Is there a bond in the 2sσ state of NeH¹⁰⁺?

An electron in ℝ³ has H = −½Δ − 10/r_A − 1/r_B in atomic units, with A and B fixed R apart. In ξ = (r_A+r_B)/R and η = (r_B−r_A)/R, the level that becomes 2s in the united atom, 2sσ, has axial angular momentum m = 0, one node in ξ and no node in η. With its energy E(R), does W = E + 10/R have a well, or dip under its limit at infinite R?

Bounds are rounded outwards (lower ones down, upper ones up), with distances after "good to" rounded up. The percentage and the limit on t come from the printed numbers, and are rounded down.

At large R, 2sσ becomes A's n = 2 parabolic state with n₁ = 1, n₂ = 0, at −25/2. There W ≈ −25/2 + 9/R + 3/(10R²) − 3/(50R³) (uncertified), which repels at long range through the charges 1 and 9 of the fragments.

With E = −2p²/R², 2r_Ar_B(H−E) is the sum of X = −∂(ξ²−1)∂ + p²(ξ²−1) − 11Rξ on ξ > 1 and Y = −∂(1−η²)∂ + p²(1−η²) − 9Rη on |η| < 1. X's second eigenvalue α and Y's lowest β grow with p and cancel at the level, so 2sσ lies above a trial energy exactly when α + β > 0 there. On Laguerre and Legendre series, X and Y are diagonal plus a sum of squares. Dropping the squares beyond a cut gives exact floors under α and β, and zeroing the coefficients beyond it gives ceilings. At R = 8, cuts at N Laguerre and L Legendre terms give:
N | L | W ≥ | W ≤ | above −25/2?
3 | 6 | −16.65 | −9.11 | undecided
3 | 8 | −14.01 | −10.56 | undecided
3 | 10 | −12.14 | −11.16 | yes
3 | 12 | −11.51 | −11.33 | yes
3 | 14 | −11.39 | −11.36 | yes
3 | 16 | −11.38 | −11.37 | yes

By the virial theorem the product RE falls as R grows, with slope −⟨−½Δ⟩. So a floor under E at R keeps W ≥ −25/2 inwards as far as (RE + 10)/(−25/2). From R = 8:
E(8) ≥ −12.7, so RW ≥ 8×(−12.7) + 10 = −91.6, good to 7.33.
E(7.33) ≥ −12.7, so RW ≥ 7.33×(−12.7) + 10 = −83.091, good to 6.65.
E(6.65) ≥ −12.7, so RW ≥ 6.65×(−12.7) + 10 = −74.455, good to 5.96.
E(5.96) ≥ −12.7, so RW ≥ 5.96×(−12.7) + 10 = −65.692, good to 5.26.
E(5.26) ≥ −12.7, so RW ≥ 5.26×(−12.7) + 10 = −56.802, good to 4.55.
E(4.55) ≥ −12.8, so RW ≥ 4.55×(−12.8) + 10 = −48.24, good to 3.86.
E(3.86) ≥ −12.8, so RW ≥ 3.86×(−12.8) + 10 = −39.408, good to 3.16.
E(3.16) ≥ −12.8, so RW ≥ 3.16×(−12.8) + 10 = −30.448, good to 2.44.
E(2.44) ≥ −12.9, so RW ≥ 2.44×(−12.9) + 10 = −21.476, good to 1.72.
E(1.72) ≥ −13, so RW ≥ 1.72×(−13) + 10 = −12.36, good to 0.99.
E(0.99) ≥ −13.3, so RW ≥ 0.99×(−13.3) + 10 = −3.167, good to 0.26.
E(0.26) ≥ −14.2, so RW ≥ 0.26×(−14.2) + 10 = 6.308, which isn't negative.
These 12 steps (70 ms) prove W ≥ −25/2 for all R ≤ 8. They exclude neither a well above −25/2 nor one beyond 8. The 9/R alone would allow steps of 9/(25/2) ≈ 0.72; the first is 0.67, and the shortest but the last 0.67.

At R = 8, E ≤ −12.620 lies at least 0.12 under −25/2, which is at least 9.6% of the repulsion 10/8. Multiplying both charges by t and dividing R by t multiplies E by t² and the repulsion by t³, so 2sσ would dip under its limit for t < 0.096.